H₄³⁺ as a zigzag: a lower bound from the local energy, built term by term

An electron moves around these fixed nuclei, with positions (x, y, z) in bohr:
  1: charge 1 at (4.5, 1.55, 0)
  2: charge 1 at (1.8, −0.9, 0)
  3: charge 1 at (−1.8, 0.9, 0)
  4: charge 1 at (−4.5, −1.55, 0)
E is the ground-state energy. In atomic units, without the constant repulsion between the nuclei, H = −∇²/2 + V, where V is the sum over the nuclei of −(charge)/(distance from the nucleus). Write Δ for ∇².
A variational calculation with many Gaussians gives E ≈ −1.2346 (computed). The task is to prove a lower bound without a basis set.

Terms that are alike share a coefficient, and are written as sums:
  Σ is over all the nuclei
  Σ_A is over nuclei 1 and 4
  Σ_B is over nuclei 2 and 3
  Σ_K is over the pairs (1, 2) and (4, 3), 3.6 apart
  Σ_L is over the pair (2, 3), 4.0 apart
Inside a sum, a is the electron's distance from the first nucleus and b from the second. So |∇a| = 1 and Δa = 2/a, and c = ∇a·∇b is the cosine of the angle between the directions to the two nuclei. Also r² = x² + y² + z².

The local energy of φ = exp(−S) is
  W = Hφ/φ = V + ΔS/2 − |∇S|²/2.
For any state ψ, integration by parts gives ⟨ψ|H − W|ψ⟩ = ∫|∇ψ − ψ∇φ/φ|²/2 ≥ 0, so E ≥ inf W (Barta's inequality). Here S must be finite inside the region. It may have cusps, but no kink across a surface, which would add a delta function to W. W is concave in the coefficients of S, so optimizing them is a convex problem with one constraint for each configuration, and only a few constraints are active. Adding a multiple of f to S changes W at the rate Δf/2 − ∇S·∇f. It can raise the best bound by at most its coefficient times the sum of these rates, weighted by the active constraints' Lagrange multipliers. Limits are for ε → 0⁺. Where W diverges, the constraint is that its leading coefficient is not negative, and the rates are those of that coefficient. The rates use the printed coefficients. Multipliers and optimized values are only computed. The multipliers add up to 1, apart from those where W diverges, and negligible ones are left out. “Proved” means that W ≥ the bound was verified for all configurations by interval arithmetic on boxes, with 1/r as a coordinate far away, and with each pole bounded through its coefficient. Proved bounds are rounded down, and the gaps and their percentages come from the bounds and E as printed.

Start with S = α Σ_A(a) + β Σ_B(a), a product of orbitals on all the nuclei. W's poles at the nuclei must not be negative, so α ≥ 1 and β ≥ 1. But far away all the ∇a are parallel, so |∇S|² tends to at least 16, and the best bound is only −8. S needs each cusp only near its own nucleus.

Each new term comes from a scan of simple ones, with additive constants sized from the variational calculation. Every candidate in turn is added, with all the coefficients roughly optimized, and one is picked by how close its bound comes to the computed E, with a penalty for a long formula. The other candidates shown are sampled afterwards, favouring those that gain, but leaving out any that beat it or nearly tie. Pairs of the candidates shown are tried too, though some may be skipped. A pair is kept only if it looks clearly better than those tried that include the term picked and have no tiny coefficient. The search also tries dropping a term that it added earlier. These tries are reported only when they are adopted.

Round 1. About 150 candidates are tried for a term γf, including these:
  f = ln(0.5 Σ_A(exp(−0.8a)) + Σ_B(exp(−0.8a))).
  f = Σ_L(ln(a + b)), Δf = Σ_L(2/(a(a + b)) + 2/(b(a + b)) − 2(1 + c)/(a + b)²).
  f = Σ_L(ln(5 + ab)), Δf = Σ_L(2a/(b(5 + ab)) + 2b/(a(5 + ab)) + 2c/(5 + ab) − a²/(5 + ab)² − b²/(5 + ab)² − 2abc/(5 + ab)²).
  f = Σ_L(ln(2 + ab)), Δf = Σ_L(2a/(b(2 + ab)) + 2b/(a(2 + ab)) + 2c/(2 + ab) − a²/(2 + ab)² − b²/(2 + ab)² − 2abc/(2 + ab)²).
With all the coefficients optimized again:
  f | best γ | bound
  ln(0.5 Σ_A(exp(−0.8a)) + Σ_B(exp(−0.8a))) | −1.3 | −1.269
  Σ_L(ln(a + b)) | 4.7 | −3.894
  Σ_L(ln(5 + ab)) | 3.0 | −1.943
  Σ_L(ln(2 + ab)) | 1.6 | −2.186
Keep ln(0.5 Σ_A(exp(−0.8a)) + Σ_B(exp(−0.8a))), so that S = α Σ_A(a) + β Σ_B(a) + γ ln(0.5 Σ_A(exp(−0.8a)) + Σ_B(exp(−0.8a))).
With γ = −1.33, β = 0.02 and α = 0.117, E ≥ −1.271 is proved, which leaves a gap of 0.036 to the computed E.
At the optimum, the active constraints are:
  (1) (−1.2, −0.8, 0), 1.8 from nucleus 3: multiplier 0.61
  (2) (−2.2, 1.4, 0), 0.64 from nucleus 3: multiplier 0.39

Round 2. About 140 candidates are tried for a term δf, including these:
  f = Σ_K(b/(1 + a)), Δf = Σ_K(2/(b(1 + a)) − 2b/(a(1 + a)²) − 2c/(1 + a)² + 2b/(1 + a)³).
  f = ln(Σ(exp(−a))), for which, with m for the sum, ∇m = Σ((−exp(−a))∇a), Δm = Σ((1 − 2/a) exp(−a)) and Δf = Δm/m − |∇m|²/m².
  f = ln(0.7 Σ_A(exp(−a)) + Σ_B(exp(−a))).
  f = Σ_L((a − b)⁴), Δf = Σ_L(8(a − b)³/a − 8(a − b)³/b + 24(1 − c)(a − b)²).
With all the coefficients optimized again:
  f | rates at (1), (2) | weighted sum | best δ | bound
  Σ_K(b/(1 + a)) | 0.0076, 0.0064 | 0.0071 | no gain (meaning under about 1% of what is left to gain)
  ln(Σ(exp(−a))) | 0.24, −0.32 | 0.022 | 0.45 | −1.2598
  ln(0.7 Σ_A(exp(−a)) + Σ_B(exp(−a))) | 0.24, −0.34 | 0.014 | 0.67 | −1.2632
  Σ_L((a − b)⁴) | 27, −300 | −100 | −0.00014 | −1.2603
Keep ln(Σ(exp(−a))), so that S = α Σ_A(a) + β Σ_B(a) + γ ln(0.5 Σ_A(exp(−0.8a)) + Σ_B(exp(−0.8a))) + δ ln(Σ(exp(−a))).
With δ = 0.45, γ = −1.93, β = −0.003 and α = 0.117, E ≥ −1.261 is proved, which leaves a gap of 0.026.
At the optimum, the active constraints are:
  (1) (1.4, 0.4, 0.8), 1.6 from nucleus 2: multiplier 0.5
  (2) (2.05, −1.44, 0), 0.60 from nucleus 2: multiplier 0.35
  (3) (−2.4, −1.6, 0), 2.1 from nucleus 4: multiplier 0.15

Round 3. About 140 candidates are tried for a term ηf, including these:
  f = Σ_L(ab/(1 + a + b)), Δf = Σ_L(2a/(b(1 + a + b)) + 2b/(a(1 + a + b)) + 2c/(1 + a + b) − 2a(2 + c)/(1 + a + b)² − 2b(2 + c)/(1 + a + b)² + 4ab(1 + c)/(1 + a + b)³).
  f = Σ_K(1/(a + b)), Δf = Σ_K(−2/(a(a + b)²) − 2/(b(a + b)²) + 4(1 + c)/(a + b)³).
  f = Σ_L((a − b)⁴).
  f = Σ_L(ab/(5 + a + b)), Δf = Σ_L(2a/(b(5 + a + b)) + 2b/(a(5 + a + b)) + 2c/(5 + a + b) − 2a(2 + c)/(5 + a + b)² − 2b(2 + c)/(5 + a + b)² + 4ab(1 + c)/(5 + a + b)³).
  f = z²/(5 + r²), Δf = 2/(5 + r²) − 14z²/(5 + r²)² + 8r²z²/(5 + r²)³.
With all the coefficients optimized again:
  f | rates at (1), (2), (3) | weighted sum | best η | bound
  Σ_L(ab/(1 + a + b)) | −0.124, 0.260, −0.122 | 0.011 | no gain
  Σ_K(1/(a + b)) | 0.011, 0.029, 0.0096 | 0.017 | 0.35 | −1.2551
  Σ_L((a − b)⁴) | 56, −270, 28 | −62 | −0.000074 | −1.2567
  Σ_L(ab/(5 + a + b)) | −0.056, 0.20, −0.076 | 0.031 | 0.066 | −1.2584
  z²/(5 + r²) | −0.024, 0.089, 0.075 | 0.030 | no gain
Keep Σ_K(1/(a + b)), so that S = α Σ_A(a) + β Σ_B(a) + γ ln(0.5 Σ_A(exp(−0.8a)) + Σ_B(exp(−0.8a))) + δ ln(Σ(exp(−a))) + η Σ_K(1/(a + b)).
With η = 0.4, δ = 0.45, γ = −1.96, β = −0.004 and α = 0.138, E ≥ −1.256 is proved, which leaves a gap of 0.021.
At the optimum, the active constraints are:
  (1) (−1.47, −0.37, 1.17), 1.8 from nucleus 3: multiplier 0.67
  (2) (4.7, −0.1, 0), 1.7 from nucleus 1: multiplier 0.12
  (3) (2.03, −1.05, 0), 0.27 from nucleus 2: multiplier 0.12
  (4) (2.4, 1.5, 0.5), 2.2 from nucleus 1: multiplier 0.09

Round 4. About 130 candidates are tried for a term ζf, including these:
  f = Σ_L(ln(0.5 + (a − b)²)), Δf = Σ_L(4(a − b)/(a(0.5 + (a − b)²)) − 4(a − b)/(b(0.5 + (a − b)²)) + 4(1 − c)/(0.5 + (a − b)²) + 8(a − b)²(c − 1)/(0.5 + (a − b)²)²).
  f = ln(Σ(1/(3 + a))), for which, with m for the sum, ∇m = Σ((−1/(3 + a)²)∇a), Δm = Σ(2/(3 + a)³ − 2/(a(3 + a)²)) and Δf = Δm/m − |∇m|²/m².
  f = Σ_L((a − b)⁴).
  f = y²/√(0.5 + r²), Δf = −7y²/((0.5 + r²)√(0.5 + r²)) + 3r²y²/((0.5 + r²)²√(0.5 + r²)) + 2/√(0.5 + r²).
  f = 1/(2 + r²), Δf = 8r²/(2 + r²)³ − 6/(2 + r²)².
  f = xy/(0.5 + r²), Δf = 8r²xy/(0.5 + r²)³ − 14xy/(0.5 + r²)².
  f = xy/(2 + r²)², Δf = 24r²xy/(2 + r²)⁴ − 28xy/(2 + r²)³.
With all the coefficients optimized again:
  f | rates at (1), (2), (3), (4) | weighted sum | best ζ | bound
  Σ_L(ln(0.5 + (a − b)²)) | −0.053, −0.24, −1.6, 0.12 | −0.25 | −0.0034 | −1.2543
  ln(Σ(1/(3 + a))) | 0.031, 0.053, −0.28, 0.013 | −0.0053 | −0.13 | −1.2548
  Σ_L((a − b)⁴) | 48, −62, −880, 30 | −78 | −0.000077 | −1.2513
  y²/√(0.5 + r²) | 0.29, 0.19, −0.13, −0.41 | 0.16 | 0.0020 | −1.2549
  1/(2 + r²) | 0.049, 0.013, 0.095, 0.025 | 0.048 | 0.039 | −1.2540
  xy/(0.5 + r²) | −0.23, 0.11, 0.29, −0.23 | −0.13 | −0.015 | −1.2540
  xy/(2 + r²)² | −0.030, 0.0040, 0.017, −0.014 | −0.019 | −0.11 | −1.2537
Keep Σ_L((a − b)⁴), so that S = α Σ_A(a) + β Σ_B(a) + γ ln(0.5 Σ_A(exp(−0.8a)) + Σ_B(exp(−0.8a))) + δ ln(Σ(exp(−a))) + η Σ_K(1/(a + b)) + ζ Σ_L((a − b)⁴).
With ζ = −0.00008, η = 0.3, δ = 0.4, γ = −1.84, β = 0.01 and α = 0.135, E ≥ −1.2521 is proved, which leaves a gap of 0.018.
At the optimum, the active constraints are:
  (1) (−1.5, −0.2, 0.8), 1.4 from nucleus 3: multiplier 0.754
  (2) (−5.5, −1.5, 0), 1.0 from nucleus 4: multiplier 0.19
  (3) (−3.4, −0.7, 0), 1.4 from nucleus 4: multiplier 0.05
  (4) (−1.9, 1.3, 0), 0.41 from nucleus 3: multiplier 0.006
  (5) (1.8 + ε, −0.9, 0), on nucleus 2: εW → β − 0.748γ − 0.956δ − 0.0752η − 261ζ − 1 (to three digits), multiplier 0.2

Round 5. About 130 candidates are tried for a term κf, including these:
  f = Σ_K(ln(5 + (a − b)²)), Δf = Σ_K(4(a − b)/(a(5 + (a − b)²)) − 4(a − b)/(b(5 + (a − b)²)) + 4(1 − c)/(5 + (a − b)²) + 8(a − b)²(c − 1)/(5 + (a − b)²)²).
  f = y²/(5 + r²), Δf = 2/(5 + r²) − 14y²/(5 + r²)² + 8r²y²/(5 + r²)³.
  f = z²/(2 + r²)², Δf = 2/(2 + r²)² − 28z²/(2 + r²)³ + 24r²z²/(2 + r²)⁴.
  f = x²/(5 + r²)², Δf = 2/(5 + r²)² − 28x²/(5 + r²)³ + 24r²x²/(5 + r²)⁴.
  f = ln(Σ(1/(0.5 + a)⁴)), for which, with m for the sum, ∇m = Σ((−4/(0.5 + a)⁵)∇a), Δm = Σ(20/(0.5 + a)⁶ − 8/(a(0.5 + a)⁵)) and Δf = Δm/m − |∇m|²/m².
  f = ln(Σ(a)), for which, with m for the sum, ∇m = Σ((1)∇a), Δm = Σ(2/a) and Δf = Δm/m − |∇m|²/m².
With all the coefficients optimized again:
  f | rates at (1), (2), (3), (4), (5) | weighted sum | best κ | bound
  Σ_K(ln(5 + (a − b)²)) | 0.058, −0.26, 0.25, −0.47, −0.40 | −0.076 | −0.021 | −1.2505
  y²/(5 + r²) | 0.095, 0.038, 0.044, −0.19, 0 | 0.080 | 0.020 | −1.2507
  z²/(2 + r²)² | −0.022, 0.00084, 0.0051, 0.019, 0 | −0.016 | no gain
  x²/(5 + r²)² | −0.016, 0.0052, −0.0072, −0.0010, 0 | −0.011 | −0.57 | −1.2483
  ln(Σ(1/(0.5 + a)⁴)) | 0.89, 1.7, −0.21, −3.2, −8.0 | −0.64 | no gain
  ln(Σ(a)) | 0.033, −0.17, 0.059, 0.0011, 0.071 | 0.0097 | 0.12 | −1.2506
Keep x²/(5 + r²)², so that S = α Σ_A(a) + β Σ_B(a) + γ ln(0.5 Σ_A(exp(−0.8a)) + Σ_B(exp(−0.8a))) + δ ln(Σ(exp(−a))) + η Σ_K(1/(a + b)) + ζ Σ_L((a − b)⁴) + κx²/(5 + r²)².
With κ = −0.57, ζ = −0.00015, η = 0.4, δ = 0.31, γ = −1.696, β = 0.0203 and α = 0.13, E ≥ −1.249 is proved, which leaves a gap of 0.014.

In all, S = 0.13 Σ_A(a) + 0.0203 Σ_B(a) − 1.696 ln(0.5 Σ_A(exp(−0.8a)) + Σ_B(exp(−0.8a))) + 0.31 ln(Σ(exp(−a))) + 0.4 Σ_K(1/(a + b)) − 0.00015 Σ_L((a − b)⁴) − 0.57x²/(5 + r²)²
gives E ≥ −1.249. The gap is 1.2% of the binding energy, −E.